Density-matrix bounds for singlet cyanocarbene (HCCN) as C1–C2–N bends, (4e, 4o)

The model geometry, chosen for the singlet, is planar Cs, with these bond lengths in Å: C1–C2 1.38; C2–N 1.18; C1–H 1.06. Angles: C1–C2–N 180°, H–C1–C2 117°. From there the angle C1–C2–N is set to θ = 90°, 105°, 120°, 135°, 150°, 165° and 180°, the two arms turning rigidly in the molecular plane, so that the dihedral H–C1–C2–N is 0°. At each point H is the Coulomb Hamiltonian of 4 electrons in the 4 natural orbitals of a ¹A′ CASSCF/def2-SVP solution, with 8 inner orbitals (8 a′) kept full. This finite model is defined by its integrals in double precision, and its lower bounds say nothing about the continuum.

Orbitals at 165° (Cs labels; main atomic weights):
1 (a′): on C1; C1 2p 55%, C1 2s 39%
2 (a″): π(C2–N); C2 2p 52%, N 2p 42%
3 (a″): mixed π; C1 2p 47%, N 2p 40%
4 (a″): π*(C1–C2, C2–N); C1 2p 44%, C2 2p 35%

E(θ) is H's lowest singlet eigenvalue, in millihartree (mEh) from −130.499 hartree. The correlation energy will mean its depth below the restricted Hartree–Fock solution of H that is reached from Φ, the closed-shell determinant of these orbitals with most weight in that state. How do the lower bounds hold up along this path, and do MP2 or coupled cluster fall below them?

Energy bounds are rounded outwards (lower ones down, upper ones up), and MP2, CCSD and CCSD(T) energies towards E. The bounds' gaps, and the percentages that follow, come from the printed numbers, and are rounded up where marked ≤.

⟨H⟩ is linear in the one- and two-electron density matrices (the moments), so its minimum under conditions that every state obeys is a lower bound, here certified in interval arithmetic. The minimizing moments are called the optimum. With annihilators a, occupations n = a†a and their total N, ⟨B†B⟩ ≥ 0 for any linear combination B of monomials aa (D), a†a† (Q) or a†a (G). For aaa (T1) or a†aa (T2), the three-electron terms cancel in ⟨B†B + BB†⟩ ≥ 0. The moments are spin-invariant, and obey the sum rules ⟨X(N − 4)⟩ = ⟨XS_z⟩ = 0 for X = 1 or a†a.

Full CI gives the trial state Ψ (¹A′), which is numerically exact, so the gaps below are the lower bounds' own slack.
θ | natural occupations | weight of Φ | correlation energy | E ≤
90° | 1.94 1.92 0.11 0.04 | 0.93 | 46.0 | 72.458
105° | 1.93 1.86 0.16 0.05 | 0.90 | 51.4 | 64.793
120° | 1.92 1.88 0.14 0.06 | 0.90 | 51.2 | 30.389
135° | 1.92 1.91 0.12 0.05 | 0.92 | 49.6 | −5.179
150° | 1.93 1.92 0.11 0.05 | 0.92 | 48.7 | −31.753
165° | 1.93 1.92 0.11 0.04 | 0.93 | 48.3 | −48.378
180° | 1.94 1.92 0.11 0.04 | 0.93 | 48.2 | −55.907

Lower bounds, with each gap as a share of the correlation energy:
θ | DQ | DQG | DQG+T1 | DQG+T1+T2
90° | 66.01 (14%) | 71.806 (1.4%) | 72.453 (0.011%) | 72.457 (≤ 0.0022%)
105° | 3.4 (119%) | 64.281 (1.0%) | 64.786 (0.014%) | 64.792 (≤ 0.0020%)
120° | −55.3 (167%) | 29.795 (1.2%) | 30.375 (0.027%) | 30.388 (≤ 0.0020%)
135° | −73.2 (137%) | −5.829 (1.3%) | −5.195 (0.032%) | −5.180 (≤ 0.0021%)
150° | −83.8 (107%) | −32.441 (1.4%) | −31.769 (0.033%) | −31.754 (≤ 0.0021%)
165° | −89.7 (86%) | −49.104 (1.5%) | −48.394 (0.033%) | −48.379 (≤ 0.0021%)
180° | −89.8 (70%) | −56.680 (1.6%) | −55.925 (0.037%) | −55.908 (≤ 0.0021%)
mean seconds | 0.03 | 0.06 | 0.07 | 0.2

Next is the DQG optimum, uncertified. An eigenvalue is the least value of a condition's mean square over B with coefficients of norm 1 (– if above −10⁻⁵).
θ | DQG gap | largest difference from Ψ's occupations | T1 eigenvalue | T2 eigenvalue | gap closed by T1
90° | 0.652 | 0.0021 | −0.0018 | −0.0028 | 99.2%
105° | 0.512 | 0.0015 | −0.0017 | −0.0026 | 99%
120° | 0.594 | 0.0018 | −0.0021 | −0.0031 | 98%
135° | 0.650 | 0.0023 | −0.0024 | −0.0035 | 98%
150° | 0.688 | 0.0024 | −0.0024 | −0.0036 | 98%
165° | 0.726 | 0.0025 | −0.0025 | −0.0038 | 98%
180° | 0.773 | 0.0027 | −0.0027 | −0.0040 | 98%

At 90°, Ψ has the leading weights |2200⟩ 0.929, |2020⟩ 0.028, |0220⟩ 0.013 (digits are occupations of that point's natural orbitals, in order). The DQG optimum violates T1, for example on orbitals 1 [π(C2–N)], 2 [on C1], 3 [mixed π] and 4 [π*(C1–C2, C2–N)]. Take B₁ = a₃↓a₃↑a₂↑, B₂ = a₄↓a₃↑a₂↑ and B₃ = a₃↑a₂↑a₁↓ (braces are anticommutators).
rounded mean of | Ψ | DQG
{B₁†, B₁} = n₂↑n₃↑n₃↓ + (1−n₂↑)(1−n₃↑)(1−n₃↓) = 1 − n₂↑ − n₃↑ − n₃↓ + n₂↑n₃↑ + n₂↑n₃↓ + n₃↑n₃↓ | 0.0137 | 0.0144
{B₂†, B₂} = n₂↑n₃↑n₄↓ + (1−n₂↑)(1−n₃↑)(1−n₄↓) | 0.0110 | 0.0089
{B₃†, B₃} = n₁↓n₂↑n₃↑ + (1−n₁↓)(1−n₂↑)(1−n₃↑) | 0.0001 | 0.0000
{B₁†, B₂} = [n₂↑n₃↑ − (1−n₂↑)(1−n₃↑)]a†₃↓a₄↓ = −(1 − n₂↑ − n₃↑)a†₃↓a₄↓ | −0.0107 | −0.0106
{B₁†, B₃} = [n₂↑n₃↑ − (1−n₂↑)(1−n₃↑)]a†₃↓a₁↓ = −(1 − n₂↑ − n₃↑)a†₃↓a₁↓ | 0.0003 | −0.0003
{B₂†, B₃} = [n₂↑n₃↑ − (1−n₂↑)(1−n₃↑)]a†₄↓a₁↓ = −(1 − n₂↑ − n₃↑)a†₄↓a₁↓ | −0.0006 | −0.0014
For B = B₁ + B₂ + 2B₃, the last column gives ⟨B†B + BB†⟩ = 0.0144 + 0.0089 + 4×0.0000 − 2×0.0106 − 4×0.0003 − 4×0.0014 = −0.0047, against 0.0025 in Ψ. Alone, this 3×3 block, the better of two tried, gives E ≥ 72.015, closing 32% of the gap.

At 165°, Ψ has the leading weights |2200⟩ 0.926, |2020⟩ 0.027, |0211⟩ 0.016. The DQG optimum violates T2, for example on orbitals 1 [on C1], 3 [mixed π] and 4 [π*(C1–C2, C2–N)]. Take B₁ = a†₁↑a₄↑a₃↑, B₂ = a†₄↓a₃↑a₁↓ and B₃ = a†₄↓a₄↑a₁↓.
rounded mean of | Ψ | DQG
{B₁†, B₁} = (1−n₁↑)n₃↑n₄↑ + n₁↑(1−n₃↑)(1−n₄↑) = n₁↑ − n₁↑n₃↑ − n₁↑n₄↑ + n₃↑n₄↑ | 0.9272 | 0.9303
{B₂†, B₂} = n₁↓n₃↑(1−n₄↓) + (1−n₁↓)(1−n₃↑)n₄↓ | 0.0325 | 0.0332
{B₃†, B₃} = n₁↓n₄↑(1−n₄↓) + (1−n₁↓)(1−n₄↑)n₄↓ | 0.0133 | 0.0102
{B₁†, B₂} = −[n₃↑ + (1−n₃↑)]a†₄↑a†₄↓a₁↓a₁↑ = −a†₄↑a†₄↓a₁↓a₁↑ | 0.0744 | 0.0797
{B₁†, B₃} = [n₄↑ + (1−n₄↑)]a†₃↑a†₄↓a₁↓a₁↑ = a†₃↑a†₄↓a₁↓a₁↑ | −0.0876 | −0.0865
{B₂†, B₃} = [n₁↓(1−n₄↓) − (1−n₁↓)n₄↓]a†₃↑a₄↑ = (n₁↓ − n₄↓)a†₃↑a₄↑ | −0.0184 | −0.0171
For B = B₁ + 4B₂ + 12B₃, the last column gives ⟨B†B + BB†⟩ = 0.9303 + 16×0.0332 + 144×0.0102 + 8×0.0797 − 24×0.0865 − 96×0.0171 = −0.1497, against 0.0888 in Ψ. Alone, this 3×3 block gives E ≥ −48.971, closing 18% of the gap.

That optimum also violates T1, for example on orbitals 1 [on C1], 2 [π(C2–N)], 3 [mixed π] and 4 [π*(C1–C2, C2–N)]. Take B₁ = a₃↓a₃↑a₁↑, B₂ = a₄↓a₃↑a₁↑ and B₃ = a₃↑a₂↓a₁↑.
rounded mean of | Ψ | DQG
{B₁†, B₁} = n₁↑n₃↑n₃↓ + (1−n₁↑)(1−n₃↑)(1−n₃↓) = 1 − n₁↑ − n₃↑ − n₃↓ + n₁↑n₃↑ + n₁↑n₃↓ + n₃↑n₃↓ | 0.0325 | 0.0326
{B₂†, B₂} = n₁↑n₃↑n₄↓ + (1−n₁↑)(1−n₃↑)(1−n₄↓) | 0.0132 | 0.0106
{B₃†, B₃} = n₁↑n₂↓n₃↑ + (1−n₁↑)(1−n₂↓)(1−n₃↑) | 0.0000 | 0.0002
{B₁†, B₂} = [n₁↑n₃↑ − (1−n₁↑)(1−n₃↑)]a†₃↓a₄↓ = −(1 − n₁↑ − n₃↑)a†₃↓a₄↓ | −0.0185 | −0.0172
{B₁†, B₃} = −[n₁↑n₃↑ − (1−n₁↑)(1−n₃↑)]a†₃↓a₂↓ = (1 − n₁↑ − n₃↑)a†₃↓a₂↓ | 0.0005 | 0.0004
{B₂†, B₃} = −[n₁↑n₃↑ − (1−n₁↑)(1−n₃↑)]a†₄↓a₂↓ = (1 − n₁↑ − n₃↑)a†₄↓a₂↓ | −0.0006 | −0.0018
For B = B₁ + 2B₂ + 3B₃, the last column gives ⟨B†B + BB†⟩ = 0.0326 + 4×0.0106 + 9×0.0002 − 4×0.0172 + 6×0.0004 − 12×0.0018 = −0.0112, against 0.0071 in Ψ. Alone, this 3×3 block gives E ≥ −48.977, closing 17% of the gap.

At 180°, where the DQG gap is largest in mEh, Ψ has the leading weights |2200⟩ 0.927, |2020⟩ 0.028, |0211⟩ 0.015. The DQG optimum violates T2, for example on orbitals 1 [on C1], 3 [mixed π] and 4 [π*(C1–C2, C2–N)]. Take B₁ = a†₁↑a₄↑a₃↑, B₂ = a†₄↓a₃↑a₁↓ and B₃ = a†₄↓a₄↑a₁↓.
rounded mean of | Ψ | DQG
{B₁†, B₁} = (1−n₁↑)n₃↑n₄↑ + n₁↑(1−n₃↑)(1−n₄↑) = n₁↑ − n₁↑n₃↑ − n₁↑n₄↑ + n₃↑n₄↑ | 0.9279 | 0.9310
{B₂†, B₂} = n₁↓n₃↑(1−n₄↓) + (1−n₁↓)(1−n₃↑)n₄↓ | 0.0338 | 0.0344
{B₃†, B₃} = n₁↓n₄↑(1−n₄↓) + (1−n₁↓)(1−n₄↑)n₄↓ | 0.0128 | 0.0098
{B₁†, B₂} = −[n₃↑ + (1−n₃↑)]a†₄↑a†₄↓a₁↓a₁↑ = −a†₄↑a†₄↓a₁↓a₁↑ | 0.0754 | 0.0807
{B₁†, B₃} = [n₄↑ + (1−n₄↑)]a†₃↑a†₄↓a₁↓a₁↑ = a†₃↑a†₄↓a₁↓a₁↑ | −0.0866 | −0.0855
{B₂†, B₃} = [n₁↓(1−n₄↓) − (1−n₁↓)n₄↓]a†₃↑a₄↑ = (n₁↓ − n₄↓)a†₃↑a₄↑ | −0.0183 | −0.0169
For B = B₁ + 4B₂ + 12B₃, the last column gives ⟨B†B + BB†⟩ = 0.9310 + 16×0.0344 + 144×0.0098 + 8×0.0807 − 24×0.0855 − 96×0.0169 = −0.1362, against 0.0799 in Ψ. Alone, this 3×3 block gives E ≥ −56.542, closing 18% of the gap.

That optimum also violates T1, for example on orbitals 1 [on C1], 2 [π(C2–N)], 3 [mixed π] and 4 [π*(C1–C2, C2–N)]. Take B₁ = a₃↓a₃↑a₁↑, B₂ = a₄↓a₃↑a₁↑ and B₃ = a₃↑a₂↓a₁↑.
rounded mean of | Ψ | DQG
{B₁†, B₁} = n₁↑n₃↑n₃↓ + (1−n₁↑)(1−n₃↑)(1−n₃↓) = 1 − n₁↑ − n₃↑ − n₃↓ + n₁↑n₃↑ + n₁↑n₃↓ + n₃↑n₃↓ | 0.0337 | 0.0338
{B₂†, B₂} = n₁↑n₃↑n₄↓ + (1−n₁↑)(1−n₃↑)(1−n₄↓) | 0.0127 | 0.0101
{B₃†, B₃} = n₁↑n₂↓n₃↑ + (1−n₁↑)(1−n₂↓)(1−n₃↑) | 0.0000 | 0.0002
{B₁†, B₂} = [n₁↑n₃↑ − (1−n₁↑)(1−n₃↑)]a†₃↓a₄↓ = −(1 − n₁↑ − n₃↑)a†₃↓a₄↓ | −0.0184 | −0.0170
{B₁†, B₃} = −[n₁↑n₃↑ − (1−n₁↑)(1−n₃↑)]a†₃↓a₂↓ = (1 − n₁↑ − n₃↑)a†₃↓a₂↓ | −0.0005 | −0.0005
{B₂†, B₃} = −[n₁↑n₃↑ − (1−n₁↑)(1−n₃↑)]a†₄↓a₂↓ = (1 − n₁↑ − n₃↑)a†₄↓a₂↓ | 0.0006 | 0.0018
For B = B₁ + 2B₂ − 3B₃, the last column gives ⟨B†B + BB†⟩ = 0.0338 + 4×0.0101 + 9×0.0002 − 4×0.0170 + 6×0.0005 − 12×0.0018 = −0.0106, against 0.0067 in Ψ. Alone, this 3×3 block gives E ≥ −56.549, closing 17% of the gap.

MP2, CCSD (iterated from the CISD amplitudes) and CCSD(T) are floating-point values for the same H, on the restricted Hartree–Fock solution that Φ relaxes to.
θ | HOMO–LUMO gap (hartree) | MP2 | CCSD | CCSD(T)
90° | 0.54 | 95.6 | 72.70 | 72.590
105° | 0.46 | 93.3 | 65.11 | 64.966
120° | 0.47 | 58.2 | 30.64 | 30.516
135° | 0.51 | 20.8 | −4.980 | −5.082
150° | 0.53 | −6.9 | −31.572 | −31.668
165° | 0.54 | −24.0 | −48.203 | −48.297
180° | 0.54 | −31.7 | −55.730 | −55.827
All the values shown lie above the upper bounds, and so above E.

One point's lower bound and another's upper bound enclose E(90°) − E(180°), which the trial energies put at 128.365.
conditions | at least | at most | width over that
DQG | 71.806 − (−55.907) = 127.713 | 72.458 − (−56.680) = 129.138 | 1.1%
DQG+T1 | 72.453 − (−55.907) = 128.36 | 72.458 − (−55.925) = 128.383 | 0.018%
DQG+T1+T2 | 72.457 − (−55.907) = 128.364 | 72.458 − (−55.908) = 128.366 | 0.0016%
DQG proves that 180° is the lowest of these points in this orbital space, whereas DQ cannot rule out 135°, 150° or 165°.